A strict-correlation bound on the ground state of five electrons hopping on 11 sites of a square lattice

A finite lattice model has five spin-polarized electrons, at most one per site. The sites are A (0,0), B (1,0), C (2,0), D (0,1), E (1,1), F (2,1), G (3,1), H (0,2), J (1,2), K (2,2), L (3,2):

  A B C
  D E F G
  H J K L

The screened pair energy 100 exp(−r/3)/r is rounded to w = 72, 44, 26, 21, 14, 12, 11, 8 at squared distances r² = 1, 2, 4, 5, 8, 9, 10, 13. A trap 22r² around E gives the rounded site energies v = A 44, B 22, C 44, D 22, E 0, F 22, G 88, H 44, J 22, K 44, L 110. With n_i counting the particles on site i, the Hamiltonian is Ĥ = T + Σ v_i n_i + W, where W is the total repulsion and T hops with amplitude −t = −30 along the bonds AB, AD, BC, BE, CF, DE, DH, EF, EJ, FG, FK, GL, HJ, JK, KL. E₀ is its lowest eigenvalue.

Bounds are rounded outwards (lower ones down, upper ones up). Gaps come from the printed numbers.

The pair energies are
   B  C  D  E  F  G  H  J  K  L
A 72 26 72 44 21 11 26 21 14  8
B    72 44 72 44 21 21 26 21 14
C       21 44 72 44 14 21 26 21
D          72 26 12 72 44 21 11
E             72 26 44 72 44 21
F                72 21 44 72 44
G                   11 21 44 72
H                      72 26 12
J                         72 26
K                            72

Upper bounds. Without hopping, the best configuration (list of occupied sites) is ACEHK, with repulsion 26 + 44 + 26 + 14 + 44 + 14 + 26 + 44 + 44 + 26 = 308 and site energy 176, so E₀ ≤ 484. A trial vector from diagonalizing 462 states gives E₀ ≤ 331.11, with ⟨n⟩ = A 0.67, B 0.42, C 0.60, D 0.44, E 0.22, F 0.32, G 0.40, H 0.63, J 0.56, K 0.40, L 0.34. Gaps are relative to the 152.89 that hopping gains.

Lower bounds. For any potential u, Ĥ = (T + Σ (v_i + u_i) n_i) + (W − Σ u_i n_i). The first part describes free fermions, and is at least the sum of its lowest filled levels, which are rounded down here. The second is classical, and is at least its minimum over the 462 configurations.
1. Take u = 0. The filled levels sum to −66.77 − 15.85 − 11.30 + 18.07 + 20.94 = −54.91. The classical minimum is 242, at ACGHK. So E₀ ≥ 187.09 (gap 94%).
2. Take u = −v, which leaves bare hopping. The filled levels sum to −88.43 − 56.73 − 43.50 − 22.26 − 8.67 = −219.59. The classical minimum is 308 + 176 = 484, at ACEHK. So E₀ ≥ 264.41 (gap 44%).
3. Take the mean field of the trial occupations, Σ_{j≠i} w_ij ⟨n_j⟩, rounded and shifted: u = (8, 63, 18, 63, 117, 86, 10, 15, 51, 48, 0). The filled levels sum to −2.62 + 26.49 + 29.30 + 57.72 + 73.13 = 184.02. The classical minimum is 323 − 263 = 60, at BDFJL. So E₀ ≥ 244.02 (gap 57%).
4. Maximize over u, which is Kohn–Sham theory with the strictly correlated functional, and round: u = (50, 74, 49, 74, 97, 86, 31, 48, 80, 55, 0). The filled levels sum to 10.89 + 45.69 + 52.91 + 80.48 + 93.25 = 283.22. The classical minimum is 267 − 258 = 9, at ABGHK (tied with ACDGJ, ACEHK, ACGHJ, ACGHK, AEGHK, BDFGJ and BDFJL). So E₀ ≥ 292.22 (gap 25%).

Before u is rounded, mixtures of the free ground states and of the classical minima share one density, A 0.58, B 0.49, C 0.47, D 0.51, E 0.33, F 0.42, G 0.32, H 0.49, J 0.51, K 0.49, L 0.39 (uncertified). The determinant of the filled levels is itself a trial state, with energy at most 342.6. The gap of 38.89 has two sources: the trial vector lies 8.52 above step 4's sum of levels and 30.37 above its classical minimum. Eight of the vector's likeliest configurations are
configuration | repulsion W | Σu | W − Σu above its minimum | probability
ACGHJ | 267 | 258 | 0 | 0.042
ACHJL | 247 | 227 | 11 | 0.038
ACGHK | 242 | 233 | 0 | 0.034
ACDGJ | 293 | 284 | 0 | 0.025
ACDJL | 271 | 253 | 9 | 0.025
ACEHL | 260 | 244 | 7 | 0.023
ABGHK | 267 | 258 | 0 | 0.023
BCDJL | 300 | 277 | 14 | 0.022

Changing the hopping, with u optimized anew and each gap relative to that hopping's gain:
t | E₀ ≥, with u = 0 | E₀ ≥, best u | E₀ ≤ | gap
2 | 328.5 | 478.84 | 482.70 | 297%
5 | 321.3 | 462.59 | 476.25 | 176%
15 | 275.3 | 397.65 | 429.45 | 58%
30 | 187.0 | 292.22 | 331.11 | 25%
50 | 57.9 | 147.92 | 191.46 | 15%
200 | −1013.7 | −945.16 | −895.16 | 3.6%